Ising model on the body-centred tetragonal lattice, with J₁, J₂, J₃, J₄ and h

The infinite body-centred tetragonal lattice consists of the integer points (x, y, z) with all three coordinates even or all odd, with metric R² = x² + y² + 3z². Each site has a spin σ = ±1, and H = Σ J σᵢσⱼ − Σ h σᵢ, counting each pair once, with couplings labelled by symmetry class.

class | R² | example | pairs per site
1 | 4 | (0,0,0) to (2,0,0) | 2
2 | 5 | (0,0,0) to (1,1,1) | 4
3 | 8 | (0,0,0) to (2,2,0) | 2
4 | 12 | (0,0,0) to (0,0,2) | 1

Bound the ground-state energy per site, E₀, for (J₁, J₂, J₃, J₄, h) = (4, −1, 1, −1, 9), (12, −4, 8, −7, 6), (5, 3, 2, −2, 10), (5, 1, 3, −1, 26), (8, −5, 5, 1, 7) and (10, 7, 6, 1, 12).

With spatial averages M = ⟨σ⟩ and C = ⟨σᵢσⱼ⟩, the energy per site is E = 2J₁C₁ + 4J₂C₂ + 2J₃C₃ + J₄C₄ − hM. An inequality that holds in every state of a small cluster can be averaged over all the cluster's symmetry images. That makes it a linear constraint on these moments in any configuration, periodic or not. Below, a, b, c, … are the values on a cluster's sites, in order, and brackets give the classes of their pairs. Each step adds a constraint that the last optimum violates, and minimizes E again. The steps were picked from a wider search, with the final certificate known.

For (4, −1, 1, −1, 9), E = −9M + 8C₁ − 4C₂ + 2C₃ − C₄. Term by term, E ≥ −24 at the moments (M, C₁, C₂, C₃, C₄) = (1, −1, 1, −1, 1).
On the pair a (0,0,0), b (2,0,0) [in class 1], L₁ = ⟨(1−a)(1−b)⟩ = 1 − 2M + C₁ ≥ 0. It was −2 at the last optimum; now linear programming gives E ≥ −15 at (0, −1, 1, −1, 1).
On the triangle a (0,0,0), b (2,0,0), c (1,1,1) [ab in class 1; ac, bc in 2], ⟨(a+b−c)²⟩ = 3 + 2C₁ − 4C₂ ≥ 1, as the sum is odd, so L₂ = 1 + C₁ − 2C₂ ≥ 0. It was −2; now E ≥ −11 at (0, −1, 0, −1, 1).
On (0,0,0), (2,0,0), (0,2,0) [ab, ac in 1; bc in 3], (a+b+c)² ≥ 1 gives L₃ = 1 + 2C₁ + C₃ ≥ 0. It was −2; now E ≥ −19/2 at (1/2, 0, 1/2, −1, 1).
On (0,0,0), (2,2,0), (1,1,1) [ac, bc in 2; ab in 3], (a+b−c)² ≥ 1 gives L₄ = 1 − 2C₂ + C₃ ≥ 0. It was −1; now E ≥ −26/3 at (1/3, −1/3, 1/3, −1/3, 1).
On the square a (0,0,0), b (2,0,0), c (0,2,0), d (2,2,0) [ab, ac, bd, cd in 1; ad, bc in 3], ⟨(a+b+c+d−1)²⟩ = 5 − 8M + 8C₁ + 4C₃ ≥ 1, so L₅ = 1 − 2M + 2C₁ + C₃ ≥ 0. It was −2/3; now E ≥ −15/2 at (1/2, 0, 1/2, 0, 1).
On the tetrahedron a (0,0,0), b (2,0,0), c (0,2,0), d (1,1,1) [ab, ac in 1; ad, bd, cd in 2; bc in 3], ⟨(a+b+c−d−1)²⟩ = 5 − 4M + 4C₁ − 6C₂ + 2C₃ ≥ 1, so L₆ = 2 − 2M + 2C₁ − 3C₂ + C₃ ≥ 0. It was −1/2; now E ≥ −22/3 at (1/3, −1/3, 1/3, 1/3, 1).
The certificate is E + 22/3 = (5/2)L₁ + (3/2)L₂ + (5/3)L₅ + (1/3)L₆ + (1 − C₄), in which no term is negative. From above, a search of periodic cells suggests σ = −1 only where x − y ≡ 0 mod 3 (3-site cell). Per cell 4 of 6, 4 of 12, 2 of 6 and 0 of 3 pairs are antiparallel, which matches the optimum, so E₀ = −22/3.
Relative to the ordering energy (a uniformly random configuration’s energy minus this one’s), 22/3, the gap went 227%, 105%, 50%, 30%, 18%, 2.3%, 0, and dropping one constraint reopens it to 27% (L₁), 14% (L₂), 9.1% (L₅) or 2.3% (L₆). For general couplings the multipliers are (h − 4J₃)/2 on L₁, (4J₁ − 4J₃ − h)/2 on L₂, (4J₁ + 4J₂ + 2J₃ − h)/3 on L₅, (4J₃ + h − 4J₁ − 4J₂)/3 on L₆ and −J₄ on (1 − C₄). Varying h alone, the proof holds for 8 ≤ h ≤ 12. Below 8 the structure is beaten by σ = −1 only where x − y ≡ 0 mod 4 (2-site cell), with moments (0, −1, 0, 1, 1).

For (12, −4, 8, −7, 6), E = −6M + 24C₁ − 16C₂ + 16C₃ − 7C₄. With L₁ to L₆, E ≥ −77/3 at (0, −1/3, 1/3, −1/3, 1).
On a (0,0,0), b (2,0,0), c (0,2,0), d (2,2,0), e (1,1,1) [ab, ac, bd, cd in 1; ae, be, ce, de in 2; ad, bc in 3], ⟨(a+b+c+d−e)²⟩ = 5 + 8C₁ − 8C₂ + 4C₃ ≥ 1, so L₇ = 1 + 2C₁ − 2C₂ + C₃ ≥ 0. It was −2/3; now E ≥ −23 at (0, 0, 0, −1, 1).
The certificate is E + 23 = L₃ + 3L₅ + 8L₇ + 4(1 + C₃) + 7(1 − C₄). Take σ = −1 only where y ≡ 0, 1 mod 4 (4-site cell). Per cell 4 of 8, 8 of 16, 8 of 8 and 0 of 4 pairs are antiparallel, which matches the optimum, so E₀ = −23.
Relative to the ordering energy, 23, the gap went 12%, 0, and dropping one constraint reopens it to 8.7% (L₃), 13% (L₅) or 12% (L₇). As C₁ = (1/2)L₃ − (1/2)(1 + C₃), any configuration within ε of E₀ has −(1/8)ε ≤ C₁ ≤ (1/2)ε.

For (5, 3, 2, −2, 10), E = −10M + 10C₁ + 12C₂ + 4C₃ − 2C₄. With L₁ to L₇, E ≥ −20 at (0, −1, −1, 1, 1).
On the tetrahedron a (0,0,0), b (2,0,0), c (1,−1,1), d (1,1,1) [ab, cd in 1; ac, ad, bc, bd in 2], ⟨(a+b+c+d−1)²⟩ = 5 − 8M + 4C₁ + 8C₂ ≥ 1, so L₈ = 1 − 2M + C₁ + 2C₂ ≥ 0. It was −2; now E ≥ −13 at (−1/2, 0, −1, −1, 1).
On the sites of L₇, ⟨(a+b+c+d+e)²⟩ = 5 + 8C₁ + 8C₂ + 4C₃ ≥ 1, so L₉ = 1 + 2C₁ + 2C₂ + C₃ ≥ 0. It was −2; now E ≥ −10 at (1/3, 1/3, −1/3, −1, 1).
On the sites of L₆, ⟨(a+b+c+d−1)²⟩ = 5 − 8M + 4C₁ + 6C₂ + 2C₃ ≥ 1, so L₁₀ = 2 − 4M + 2C₁ + 3C₂ + C₃ ≥ 0. It was −2/3; now E ≥ −46/5 at (1/5, −1/5, −1/5, −1/5, 1).
The certificate is E + 46/5 = (3/5)L₅ + 2L₈ + (11/5)L₉ + (6/5)L₁₀ + 2(1 − C₄). Take σ = −1 only where 2x + y ≡ 0, 2 mod 5 (5-site cell). Per cell 6 of 10, 12 of 20, 6 of 10 and 0 of 5 pairs are antiparallel, which matches the optimum, so E₀ = −46/5.
Relative to the ordering energy, 46/5, the gap went 117%, 41%, 8.7%, 0, and dropping one constraint reopens it to 3.3% (L₅), 12% (L₈), 41% (L₉) or 8.7% (L₁₀). The simpler choice of σ = −1 only where x − y ≡ 0 mod 4 (2-site cell) has moments (0, −1, 0, 1, 1), so the certificate's nonzero term is L₁₀ = 1, and it lies (6/5)·1 = 6/5 above the lower bound.

For (5, 1, 3, −1, 26), E = −26M + 10C₁ + 4C₂ + 6C₃ − C₄. With L₁ to L₁₀, E ≥ −99/5 at (1, 1, 1/5, −3/5, 1).
On (0,0,0), (2,2,0) [in class 3], L₁₁ = ⟨(1−a)(1−b)⟩ = 1 − 2M + C₃ ≥ 0. It was −8/5; now E ≥ −14 at (1/2, 0, 0, 0, 1).
On the sites of L₇, ⟨(a+b+c+d+e−2)²⟩ = 9 − 20M + 8C₁ + 8C₂ + 4C₃ ≥ 1, so L₁₂ = 2 − 5M + 2C₁ + 2C₂ + C₃ ≥ 0. It was −1/2; now E ≥ −13 at (1/2, 0, 1/4, 0, 1).
The certificate is E + 13 = 4L₁ + L₅ + 3L₁₁ + 2L₁₂ + (1 − C₄). Take σ = −1 only at (0,0,0), (3,1,1), with periods (0,0,2), (4,0,0), (0,4,0) (8-site cell). Per cell 8 of 16, 12 of 32, 8 of 16 and 0 of 8 pairs are antiparallel, which matches the optimum, so E₀ = −13.
Relative to the ordering energy, 13, the gap went 52%, 7.7%, 0, and dropping one constraint reopens it to 12% (L₁), 1.4% (L₅), 15% (L₁₁) or 7.7% (L₁₂). For general couplings the multipliers are (h − 6J₂ − 4J₃)/2 on L₁, (4J₁ − 2J₂ + 4J₃ − h)/4 on L₅, (4J₃ + h − 4J₁ − 6J₂)/4 on L₁₁, 2J₂ on L₁₂ and −J₄ on (1 − C₄). Varying h alone, the proof holds for 18 ≤ h ≤ 30. Below 18 the structure is beaten by σ = −1 only where 3x − y ≡ 0, 2 mod 12 (6-site cell), with moments (1/3, 0, 0, −1/3, 1). Above 30 it is beaten by σ = −1 only where 2x + y ≡ 0 mod 5 (5-site cell), with moments (3/5, 1/5, 1/5, 1/5, 1).

For (8, −5, 5, 1, 7), E = −7M + 16C₁ − 20C₂ + 10C₃ + C₄. With L₁ to L₁₂, E ≥ −40/3 at (1/3, 0, 1/3, −1/3, −1).
On (0,0,0), (0,0,2) [in class 4], L₁₃ = ⟨(1−a)(1−b)⟩ = 1 − 2M + C₄ ≥ 0. It was −2/3; now E ≥ −38/3 at (1/3, 0, 1/3, −1/3, −1/3).
On the octahedron a (1,1,−1), b (0,0,0), c (2,0,0), d (0,2,0), e (2,2,0), f (1,1,1) [bc, bd, ce, de in 1; ab, ac, ad, ae, bf, cf, df, ef in 2; be, cd in 3; af in 4], ⟨(b+c+d+e−a−f−1)²⟩ = 7 − 4M + 8C₁ − 16C₂ + 4C₃ + 2C₄ ≥ 1, so L₁₄ = 3 − 2M + 4C₁ − 8C₂ + 2C₃ + C₄ ≥ 0. It was −4/3; now E ≥ −34/3 at (1/3, 0, 1/3, −1/3, 1).
The certificate is E + 34/3 = 2L₄ + (7/3)L₅ + (10/3)L₇ + (7/6)L₁₄ + (1/6)(1 − C₄). Take σ = −1 only where 5x − y ≡ 0, 2, 6, 20 mod 24 (12-site cell). Per cell 12 of 24, 16 of 48, 16 of 24 and 0 of 12 pairs are antiparallel, which matches the optimum, so E₀ = −34/3.
Relative to the ordering energy, 34/3, the gap went 18%, 12%, 0, and dropping one constraint reopens it to 0.45% (L₅), 15% (L₇) or 12% (L₁₄). Dropping just L₄ costs nothing. As M = 1/3 − (1/3)L₅ + (2/3)L₇ − (1/6)L₁₄ − (1/6)(1 − C₄), any configuration within ε of E₀ has 1/3 − ε ≤ M ≤ 1/3 + (1/5)ε.

For (10, 7, 6, 1, 12), E = −12M + 20C₁ + 28C₂ + 12C₃ + C₄. With L₁ to L₁₄, E ≥ −21 at (0, 1, −1, −1, −1).
On the sites of L₄, (a+b+c)² ≥ 1 gives L₁₅ = 1 + 2C₂ + C₃ ≥ 0. It was −2; now E ≥ −16 at (1/6, 0, −1/3, −1/3, −2/3).
On the sites of L₁₄, ⟨(a+b+c+d+e+f−1)²⟩ = 7 − 12M + 8C₁ + 16C₂ + 4C₃ + 2C₄ ≥ 1, so L₁₆ = 3 − 6M + 4C₁ + 8C₂ + 2C₃ + C₄ ≥ 0. It was −2; now E ≥ −71/5 at (1/5, 0, −1/5, −3/5, 1).
On a (0,0,0), b (2,0,0), c (0,2,0), d (2,2,0), e (1,−1,1), f (−1,1,1), g (1,1,1), add these lines, whose means follow the arrows:
  −(a + b + c + e + f + g) → −6M
  ab + ac + eg + fg → 4C₁
  ae + af + ag + be + bg + cf + cg → 7C₂
  2ef + bc → 3C₃
  bf + ce − (de + df) → 0, in a further class 5, with R² = 13
Over 2⁷ states the least sum is −4, so L₁₇ = 4 − 6M + 4C₁ + 7C₂ + 3C₃ ≥ 0. It was −2/5; now E ≥ −97/7 at (1/7, 0, −1/7, −5/7, 3/7).
The certificate is E + 97/7 = (44/7)L₉ + (3/7)L₁₁ + (5/7)L₁₅ + L₁₆ + (6/7)L₁₇. Take σ = −1 only at (0,0,0), (1,3,1), (0,0,2), (0,4,2), (1,−1,3), (1,3,3), with periods (4,0,0), (2,0,2), (1,7,1) (14-site cell). Per cell 14 of 28, 32 of 56, 24 of 28 and 4 of 14 pairs are antiparallel, which matches the optimum, so E₀ = −97/7.
Relative to the ordering energy, 97/7, the gap went 52%, 15%, 2.5%, 0, and dropping one constraint reopens it to 66% (L₉), 8.2% (L₁₅), 13% (L₁₆) or 2.5% (L₁₇). Dropping just L₁₁ costs nothing. The simpler choice of σ = −1 only where 2x + y ≡ 0, 2 mod 5 (5-site cell) has moments (1/5, −1/5, −1/5, −1/5, 1), so the certificate's nonzero terms are L₁₁ = 2/5 and L₁₅ = 2/5, and it lies (3/7)·(2/5) + (5/7)·(2/5) = 16/35 above the lower bound.

The searches whose results were kept took 1 s.